The equation of state of the t–J model on the triangular tube

Spin-½ electrons move on an infinite one-dimensional lattice with sites A, B and C in each cell, and the operators c are projected so that no site is doubly occupied. Each cell's bonds, with the far end's cell offset in brackets, are of two types:
  α (legs): A–A(1), B–B(1), C–C(1), with t = −1, J = 1.5
  β (rungs): A–B, A–C, B–C, with t = −0.5, J = 0.38
Each site has four bonds.

  H = Σ_bonds [−t T_ij + J(S_i·S_j − (1/4) n_i n_j)],

with T_ij = Σ_σ (c†_iσ c_jσ + h.c.), n_i = n_i↑ + n_i↓ and S_i the spin at i. Let e(n) be the ground-state energy per site at n electrons per site. What do bounds on it prove about the chemical potential, the charge gap at n = 1/3 and phase separation?

Bounds are rounded outwards (lower ones down, upper ones up), the lines' intercepts down and trial values Φ up. Percentages come from the printed numbers.

Lower bounds come from Anderson's argument. In a symmetry-averaged state equivalent terms have equal means, so one cell of H − μ Σ n_i has the same mean as any cluster operator h with the same total coefficient for each type of term. That mean is at least the lowest level of h over all particle numbers. All sites are equivalent. The coefficients are optimized on the sites A0 A1 B1 C1 A2, and then on A0 B0 C0 A1 B1 C1 A2 B2 C2 A3, there with T_ij and S_i·S_j allowed on further pairs, in 10 s a point. Sites are named by position, so B1 is site B of cell 1. Upper bounds are from matrix-product states of bond dimension up to 56. The gap between the two is given relative to the energy that the upper bound gains over uncorrelated sites, filled at random.

At n = 1/3, with sites numbered from 1 as listed, the coefficients on five sites, at μ = −2.03, round to
  h = 3(T_12 + T_25)/2 + 1.07(T_23 + T_24)/2 + 0.43 T_34 + 4.5(S_1·S_2 + S_2·S_5)/2 + 1.07(S_2·S_3 + S_2·S_4)/2 + 0.07 S_3·S_4 − 1.125(n_1 n_2 + n_2 n_5)/2 − 0.07(n_2 n_3 + n_2 n_4)/2 − 0.215 n_3 n_4 + 2.27(n_1 + n_5)/2 + 2.96 n_2 + 0.86(n_3 + n_4)/2.
With 0, 1, 2, … electrons the lowest levels are about 0.00, −0.408, −0.407, −0.385, 0.42, 2.31. The proved minimum gives e ≥ [−0.4080 − 2.03]/3 ≥ −0.813. A separate certificate, not shown, has less rounded coefficients, and its own minimum over all particle numbers gives −0.812.

The table's other lower bounds, including all those on 10 sites, come from separate certificates that are not shown. Unless stated otherwise, what follows uses the better lower bound in each row. Each certificate holds at every density, as a line of slope μ below e(n).
n | lower bound, 5 sites | lower bound, 10 sites | upper bound | uncorrelated sites | gap | the better bound's line
1/9 | −0.278 | −0.278 | −0.270 | −0.006 | 3.0% | −0.001 − 2.5n
1/6 | −0.417 | −0.417 | −0.397 | −0.013 | 5.2% | −0.001 − 2.5n
1/3 | −0.812 | −0.786 | −0.714 | −0.052 | 11% | −0.078 − 2.126n
1/2 | −1.135 | −1.003 | −0.916 | −0.118 | 11% | −0.512 − 0.982n
2/3 | −1.286 | −1.141 | −1.011 | −0.209 | 16% | −0.689 − 0.678n
7/9 | −1.292 | −1.203 | −1.081 | −0.284 | 15% | −0.88 − 0.416n
5/6 | −1.287 | −1.220 | −1.108 | −0.326 | 14% | −1.069 − 0.182n
Exactly, e(0) = 0.

Since e is convex, its slopes on either side of n lie between those of any chords to a lower and a higher density. The best chords give:
  n = 1/9: μ ≥ (−0.278 − 0)/(1/9) ≥ −2.51 and μ ≤ (−0.397 + 0.278)/(1/18) ≤ −2.14
  n = 1/6: μ ≥ (−0.417 − 0)/(1/6) ≥ −2.51 and μ ≤ (−0.714 + 0.417)/(1/6) ≤ −1.78
  n = 1/3: μ ≥ (−0.786 + 0.270)/(2/9) ≥ −2.33 and μ ≤ (−0.916 + 0.786)/(1/6) ≤ −0.78
  n = 1/2: μ ≥ (−1.003 + 0.714)/(1/6) ≥ −1.74 and μ ≤ (−1.108 + 1.003)/(1/3) ≤ −0.31
  n = 2/3: μ ≥ (−1.141 + 0.714)/(1/3) ≥ −1.29 and μ ≤ (−1.108 + 1.141)/(1/6) ≤ 0.20
  n = 7/9: μ ≥ (−1.203 + 0.916)/(5/18) ≥ −1.04 and μ ≤ (−1.108 + 1.203)/(1/18) ≤ 1.71
  n = 5/6: μ ≥ (−1.220 + 0.916)/(1/3) ≥ −0.92
The charge gap at n = 1/3, the jump of the slope, is at most −0.78 + 2.33 = 1.55. Chords cannot show that it is positive.

If two densities coexist, e is linear between them. That rules out these pairs, and any that enclose them:
  0 and 1/3: mixed with weights 2/3 and 1/3, they have energy at least −0.262, but e(1/9) ≤ −0.270;
  1/6 and 1/2: mixed with weights 1/2 and 1/2, they have energy at least −0.710, but e(1/3) ≤ −0.714.

At a given μ the density minimizes e − μn. A line a + sn and a trial value Φ of e − μn then require a + (s − μ)n ≤ Φ.
  At μ = −2 the state with n = 1/6 reaches −0.063, so n ≥ (−0.063 + 0.001)/(−2.5 + 2) ≥ 0.12 and n ≤ (−0.063 + 0.512)/(−0.982 + 2) ≤ 0.45.
  At μ = −1.6 the state with n = 1/3 reaches −0.180, so n ≥ (−0.180 + 0.001)/(−2.5 + 1.6) ≥ 0.19 and n ≤ (−0.180 + 0.512)/(−0.982 + 1.6) ≤ 0.54.
  At μ = −1.1 the state with n = 1/2 reaches −0.366, so n ≥ (−0.366 + 0.078)/(−2.126 + 1.1) ≥ 0.28 and n ≤ (−0.366 + 0.880)/(−0.416 + 1.1) ≤ 0.76.
  At μ = −0.6 the state with n = 1/2 reaches −0.616, so n ≥ (−0.616 + 0.078)/(−2.126 + 0.6) ≥ 0.35.